Proving the ground-state spin of a seven-site cluster with 13 bonds as a hopping varies

The seven sites have one orbital each, and the 13 bonds are 1–2–…–7, 1–5, 1–6, 2–6, 3–6, 4–6, 4–7 and 5–7. The Hamiltonian is H = −t Σ hᵢⱼ + U Σ nᵢ↑nᵢ↓, where hᵢⱼ = Σσ (c†ᵢσ cⱼσ + h.c.) hops along a bond. Here t = 1 and U = 12, so energies are in units of t.

Let H(λ) be this Hamiltonian with the hopping on 4–5 multiplied by λ. E(S) is the finite model's lowest energy with eight electrons and total spin S. Which spin is lowest at each point of 1 ≤ λ ≤ 2.4?

Lower bounds are rounded down, intervals where the spin is proved are rounded inwards, and those that contain a crossing outwards. Percentages come from the printed intervals.

Values on a grid prove nothing in between, but each E is a minimum of functions linear in λ, and so is concave. It therefore lies above the chord through any two lower bounds, between their points, and below the straight line ⟨H(λ)⟩ of any one trial state, whose slope is that state's hopping energy on the scaled bonds per unit λ. The lower bounds below come from verified Cholesky factorizations (the numbers of multiplets are 490 for S = 0 and 588 for S = 1; 0.9 s in all), and the lines from the lowest state at each point, rounded upwards.

λ | E(0) ≥ | line above E(0) | E(1) ≥ | line above E(1) | other spins ≥
1 | 7.5073 | 7.9225 − 0.4151λ | 7.5524 | 8.1079 − 0.5554λ | 7.8299
1.3 | 7.3676 | 8.0494 − 0.5243λ | 7.3726 | 8.2095 − 0.6437λ | 7.7063
1.35 | 7.3408 | 8.0813 − 0.5484λ | 7.3400 | 8.2295 − 0.6588λ | 7.6840
1.5 | 7.2523 | 8.2059 − 0.6356λ | 7.2378 | 8.2951 − 0.7048λ | 7.6148
1.8 | 7.0301 | 8.5501 − 0.8444λ | 7.0121 | 8.4525 − 0.8001λ | 7.4652
2 | 6.8497 | 8.7572 − 0.9537λ | 6.8456 | 8.5768 − 0.8655λ | 7.3268
2.1 | 6.7521 | 8.8465 − 0.9973λ | 6.7573 | 8.6444 − 0.8985λ | 7.2493
2.4 | 6.4363 | 9.0833 − 1.1028λ | 6.4729 | 8.8668 − 0.9974λ | 6.9838

The lines above E(0) from λ = 2.1 and 2.4 meet at λ ≈ 2.24455, at a height of 6.6080. The nearest rival chord, under E(1), is at 6.6203 there and clears both ends too, so S = 0 on that whole interval. Between λ = 2.1 and 2, the chord under E(1) minus the line 8.8465 − 0.9973λ above E(0) goes from 0.00513 to −0.0063, which gives S = 0 from 2.1 down to 2.056. Between λ = 2 and 2.1, the chord under E(0) minus the line 8.5768 − 0.8655λ above E(1) goes from 0.0039 to −0.00715, which gives S = 1 from 2 up to 2.035. The points were chosen one at a time, each near the middle of a long stretch that was still open. Using every interval's chords and the lines from its two ends, they decide this much:

point added | proved | share of the range left open
1 and 2.4 | S = 0 on (1, 1.12) and (2.3, 2.4) | 84%
1.5 | S = 0 on (1, 1.21) and (2.26, 2.4); S = 1 on (1.43, 1.57) | 65%
2 | S = 0 on (1, 1.21) and (2.19, 2.4); S = 1 on (1.43, 1.64) and (1.94, 2.02) | 49%
1.8 | S = 0 on (1, 1.21) and (2.19, 2.4); S = 1 on (1.43, 2.02) | 28%
1.3 | S = 0 on (1, 1.33) and (2.19, 2.4); S = 1 on (1.38, 2.02) | 16%
2.1 | S = 0 on (1, 1.331) and (2.056, 2.4); S = 1 on (1.376, 2.035) | 4.7%
1.35 | S = 0 on (1, 1.34) and (2.056, 2.4); S = 1 on (1.345, 2.035) | 1.9%

The singlet and the triplet cross somewhere in 1.340 ≤ λ ≤ 1.345. At λ = 1.35 their lines' slopes are −0.5484 and −0.6588, so raising λ favours the triplet. The triplet and the singlet cross somewhere in 2.035 ≤ λ ≤ 2.056. At λ = 2 their lines' slopes are −0.8655 and −0.9537, so raising λ favours the singlet.